A particle in a polyiamond of 13 triangles

·· ·· ▲A ▼B ▲C ··
▼D ▲E ▼F ▲G ▼H ▲I
▲J ▼K ▲L ▼M ·· ··

These equilateral triangles of side 1 are joined along their common edges. Bound the lowest eigenvalue λ₁ of the continuum −∇² with hard walls. Then enclose the next levels.

Bounds are rounded outwards (lower ones down, upper ones up), and the tabulated levels μ are rounded down. Gaps and ratios come from the printed bounds.

The area is 13√3/4, so Faber–Krahn gives λ₁ ≥ 3.227. Along the three lattice directions, chord lengths ℓ are at most (3, 3, 2) in E, F, G and H; (3, 2, 2) in A, B, C, K, L and M; (3, 2, 1) in D, I and J. Each chord costs at least π²/ℓ², |∇ψ|² is 2/3 of the three squared derivatives' sum, and no triangle has a smaller Σ1/ℓ² than the first, so λ₁ ≥ (2π²/3)(1/9 + 1/9 + 1/4) ≥ 3.107.

Crouzeix–Raviart functions are linear on each triangle and match only at edge midpoints. Their lowest level μ obeys μu = 16u − 4s, where s sums u over the other edges of an edge's two triangles. By Collatz–Wielandt, the largest s/u for any positive u on the 14 inner edges bounds μ from below:

edge | u | s | s/u ≤
AB | 27 | 63 + 22 = 85 | 3.149
AF | 63 | 27 + 83 + 88 = 198 | 3.143
BC | 22 | 27 + 41 = 68 | 3.091
CH | 41 | 22 + 72 + 36 = 130 | 3.171
DE | 47 | 83 + 65 = 148 | 3.149
EF | 83 | 63 + 47 + 65 + 88 = 263 | 3.169
EK | 65 | 47 + 83 + 34 + 42 = 206 | 3.170
FG | 88 | 63 + 83 + 72 + 61 = 279 | 3.171
GH | 72 | 41 + 88 + 61 + 36 = 226 | 3.139
GM | 61 | 88 + 72 + 33 = 193 | 3.164
HI | 36 | 41 + 72 = 113 | 3.139
JK | 34 | 65 + 42 = 107 | 3.148
KL | 42 | 65 + 34 + 33 = 132 | 3.143
LM | 33 | 61 + 42 = 103 | 3.122

So μ ≥ 16 − 4×130/41 = 136/41, from CH. Liu's bound 1/λ₁ ≤ 1/μ + (0.1893h)² allows for what such functions miss on triangles of side h. With h = 1 it gives λ₁ ≥ 2.964. From above, take a continuous piecewise linear ψ with these values on the lattice with h = 1/2, where dots lie on the wall:

             ·   ·   ·
           ·   8   8   ·
 ·   ·   ·  13  16  10   ·
   ·   6  15  20  14   5   ·
     ·  12  18  14   ·   ·   ·
   ·   5  10   9   ·
 ·   ·   ·   ·   ·

With Σψ² = 2405 and Σψψ′ = 5415 over neighbouring pairs, λ₁ ≤ 32(7215 − 5415)/(7215 + 5415) ≤ 4.561. On finer meshes, the same two methods give:

h | edges | μ | lower | upper | gap/upper | time
1/2 | 67 | 3.8665 | 3.737 | 4.553 | 18% | 6 ms
1/4 | 290 | 4.0289 | 3.992 | 4.235 | 5.7% | 10 ms
1/8 | 1204 | 4.082 | 4.072 | 4.147 | 1.8% | 20 ms
1/16 | 4904 | 4.0997 | 4.097 | 4.121 | 0.58% | 0.3 s (also bounding λ₂ to λ₉)

The finest mesh also proves λ₂ ≥ ρ = 7.79. For a normalized trial state u of energy Λ < ρ and a field σ with div σ = −Λu, let η² = ∫|σ − ∇u|². Lehmann–Goerisch gives 1/λ₁ ≤ 1/Λ + ρη²/(Λ²(ρ − Λ)).

degree | triangles | η² | lower | upper Λ | gap/upper | time
2 | 52 | 0.034 | 4.063 | 4.135 | 1.7% | 9 ms
4 | 52 | 0.0056 | 4.100 | 4.1122 | 0.30% | 10 ms
2 | 112, graded | 0.0081 | 4.099 | 4.117 | 0.44% | 10 ms
4 | 172, graded | 3.1×10⁻⁵ | 4.108524 | 4.1085903 | 0.0016% | 30 ms

With λ₆ ≥ 21.1 and five trial states of degree 4, the matrix form of the same bound gives:

level | Liu, h = 1/16 | lower | upper | upper over λ₁'s
2 | 7.797 | 7.81768 | 7.81776 | 1.90
3 | 12.41 | 12.4682 | 12.4687 | 3.03
4 | 14.09 | 14.1484 | 14.1487 | 3.44
5 | 15.95 | 16.0247 | 16.0254 | 3.90